Two bosons in a row of four wells, in one dimension

Two bosons (ħ = m = 1) move in the continuum on the whole line, in the potential v(x) = −2 exp(−(x + 4.5)²) − 2 exp(−(x + 1.5)²) − 2 exp(−(x − 1.5)²) − 2.5 exp(−(x − 4.5)²). They have the Gaussian repulsion w(r) = 2 exp(−4r²). E is the lowest level, and E′ the second level.

Bounds, including those on v, orbital energies and Onsager's cost, are rounded outwards (lower ones down, upper ones up). Gaps come from the printed numbers.

Cutting the line at ±10 with Neumann conditions can only lower E, and v ≥ −0.001 outside. With one or two particles out there, their repulsion dropped and the rest bounded as below, the energy is at least −1.586 − 0.001 = −1.587 or −2 × 0.001 = −0.002. So a lower bound for |x| < 10 holds on the whole line, up to −1.587.

Inside the cuts, orbitals 1 to 4 have energies of at least −1.586, −1.287, −1.205, −1.109. Dropping w gives E ≥ −2 × 1.586 = −3.172.

Onsager: w is positive definite, so the two particles with countercharges 0.1, 0.1, 0.2 and 0.4 at −4.5, −1.5, 1.5 and 4.5 have energy ≥ 0, self-terms included. In place of their repulsion, v gains 0.1w(|x + 4.5|) + 0.1w(|x + 1.5|) + 0.2w(|x − 1.5|) + 0.4w(|x − 4.5|), at a cost of ½(2 + 0.1² + 0.1² + 0.2² + 0.4²)w(0) + 0.11w(3) + 0.06w(6) + 0.04w(9) ≤ 2.221. The new levels inside the cuts give E ≥ −2 × 1.213 − 2.221 = −4.647, worse than dropping w.

A preliminary trial state gives E ≤ −2.87. Bazley's inequality w ≥ P[P(w + c)⁻¹P]⁻¹P − c holds for any projection P and shift c > 0. If P keeps the orbital products with energy under the cutoff −2.87 + c, all others stay at or above −2.87, and a finite matrix gives the bound. For the orbitals (1,1) alone, ⟨w⟩ ≈ 0.753 would become 1/6.429 − 0.05 ≈ 0.106 at c = 0.05. The cutoff −2.82 keeps (1,1) and (1,2), where 1/(w + 0.05) ≈ [[6.429, −1.608], [−1.608, 19.600]]. From unrounded entries and orbital energies, H becomes [[−3.062, 0.013], [0.013, −2.869]], which gives −3.063. The best trial state's main configurations in the first eight orbitals have these uncertified weights.
orbitals | energy | in that matrix's lowest state | in the best trial state
(1,2) | −1.586 − 1.287 = −2.873 | 0.0045 | 0.9319
(1,1) | −2 × 1.586 = −3.172 | 0.9955 | 0.0599
(1,3) | −1.586 − 1.205 = −2.791 | left out | 0.0031
(2,3) | −1.287 − 1.205 = −2.492 | left out | 0.0012
(3,3) | −2 × 1.205 = −2.410 | left out | 0.0010
(3,4) | −1.205 − 1.109 = −2.314 | left out | 0.0007
(2,2) | −2 × 1.287 = −2.574 | left out | 0.0007
all others | – | under 0.0005 | 0.0015

Rayleigh–Ritz with walls at ±10 gives upper bounds, and gaps are relative to w's effect, 0.296.
c | cutoff | Neumann states | lower | upper | gap | time
0.05 | −2.82 | 2 | −3.07 | −2.86 | 71% | 60 ms
0.3 | −2.57 | 5 | −2.910 | −2.870 | 14% | 80 ms
1.5 | −1.37 | 19 | −2.8786 | −2.8748 | 1.3% | 70 ms
3 | 0.13 | 60 | −2.8769 | −2.8755 | 0.47% | 80 ms
10 | 7.13 | 297 | −2.87627 | −2.87615 | 0.041% | 0.23 s
30 | 27.13 | 953 | −2.8762344 | −2.8762310 | 0.0011% | 1.9 s
So −2.8762344 ≤ E ≤ −2.8762310. The trial state has ⟨w⟩ ≈ 0.00932 and largest natural occupations 1.298, 0.698, 0.003, under 0.001, with 0.19, 0.48, 0.34 and 0.99 particles nearest to x = −4.5, −1.5, 1.5 and 4.5.

The same method encloses the other states.
state | bound without w (inside the cuts) | main orbitals and weight | lower | upper | minus E
second level | −2.873 | (1,3), 85% | −2.8024489 | −2.8024431 | [0.0737821, 0.0737913]
third level | −2.791 | (1,4), 89% | −2.7042448 | −2.7042390 | [0.1719862, 0.1719954]

Other repulsions give:
w | E | E′ − E
0.2 exp(−4r²) | [−3.09753, −3.09750] | [0.22813, 0.22817]
0.5 exp(−4r²) | [−2.99864, −2.99856] | [0.13385, 0.13395]
exp(−4r²) | [−2.89742, −2.89734] | [0.05765, 0.05781]
3 exp(−4r²) | [−2.87350, −2.87349] | [0.07836, 0.07840]